Lowest level of an octomino with free and hard walls

· A B ·
C D E ·
F · G H

In the union of these 8 unit squares, a particle has the energy ∫|∇ψ|² + ∮αψ², so that ∂ψ/∂n + αψ = 0 on the boundary. Here α = ∞ (hard, ψ = 0) along the right of H; and α = 0 (free, or Neumann) on every other wall. Bound the lowest eigenvalue λ, in the continuum. Which shared edges matter most to the lower bound?

Bounds are rounded outwards (lower ones down, upper ones up). Gaps and losses come from the printed bounds.

Along a straight run of squares, the energy per unit probability is at least the lowest level of an interval with the same length and end coefficients.

direction | runs | length | α at the ends | level ≥
along x | AB | 2 | 0, 0 | 0
along x | CDE | 3 | 0, 0 | 0
along x | F | 1 | 0, 0 | 0
along x | GH | 2 | 0, ∞ | 0.6168
along y | AD, CF | 2 | 0, 0 | 0
along y | BEG | 3 | 0, 0 | 0
along y | H | 1 | 0, 0 | 0

No square's two runs are cheaper than A's, so slicing gives only λ ≥ 0.

From above, try a piecewise bilinear ψ with these corner values:

 · 15 15 14  ·
16 15 14 13  ·
17 16 12  8  0
17 17  9  6  0

Summed over A to H, ∫|∇ψ|² = (4 + 12 + 12 + 48 + 120 + 4 + 112 + 304)/6 = 308/3 and ∫ψ² = (7834 + 7062 + 9222 + 7332 + 5028 + 10102 + 2812 + 592)/36 = 12496/9. So λ ≤ 21/284 ≤ 0.07395.

Hersch's method gives each shared edge its own number p, and adds p∫ψ² over that edge to the energy on one side and −p∫ψ² on the other, which changes nothing in total. Each square then separates into intervals with these Robin coefficients at their ends (α at walls), and λ is at least the lowest square's level. The table gives each interval's two coefficients and its ground state, with rounded constants and coordinates measured within the square, and adds up the exact levels, each rounded down.

square | x ends: ground state | y ends: ground state | level ≥
A | (0, 0.053): cos(0.228x) | (0.01, 0): cos(0.0998(1−y)) | 0.0520 + 0.0099 = 0.0619
B | (−0.053, 0): cosh(0.232(1−x)) | (0.12, 0): cos(0.340(1−y)) | −0.0540 + 0.1153 = 0.0613
C | (0, 0.131): cos(0.354x) | (−0.063, 0): cosh(0.254(1−y)) | 0.1254 − 0.0644 = 0.0610
D | (−0.131, 0.236): cos(0.268x + 0.46) | (0, −0.01): cosh(0.100y) | 0.0715 − 0.0101 = 0.0614
E | (−0.236, 0): cosh(0.506(1−x)) | (0.55, −0.12): cos(0.563y − 0.77) | −0.2558 + 0.3174 = 0.0616
F | (0, 0): 1 | (0, 0.063): cos(0.248y) | 0.0616
G | (0, 0.979): cos(0.854x) | (0, −0.55): cosh(0.817y) | 0.7287 − 0.6673 = 0.0614
H | (−0.979, ∞): sin(0.250(1−x)) | (0, 0): 1 | 0.0627

Hence λ ≥ 0.0610, set by C. Subdividing tightens this. Each row below uses the optimal p on its grid for the lower bound, and Rayleigh–Ritz with piecewise biquadratic functions for the upper one. Graded parts grow as 1:3:5:… from both ends.

parts per side | numbers p | functions | lower | upper | gap/upper | time
1 | 8 | 46 | 0.0615 | 0.0669 | 8.1% | 10 ms
2 equal | 48 | 156 | 0.0636 | 0.0662 | 3.9% | 20 ms
4 graded | 224 | 568 | 0.06505 | 0.06577 | 1.1% | 40 ms
8 graded | 960 | 2160 | 0.06550 | 0.06570 | 0.30% | 0.1 s
16 graded | 3968 | 8416 | 0.065637 | 0.065687 | 0.076% | 0.4 s

The undivided squares give 0.0615 with optimal p. Here one edge at a time is held at p = 0, a plain Neumann cut, and the others are re-optimized. At C–D, C–F, E–G or G–H that leaves only λ ≥ 0. The other cuts cost less:

edge | size of its best p | λ ≥ | loss
D–E | 0.24 | 0.0470 | 0.0145
B–E | 0.12 | 0.0567 | 0.0048
A–B | 0.05 | 0.0604 | 0.0011
A–D | 0.01 | 0.0615 | <0.0001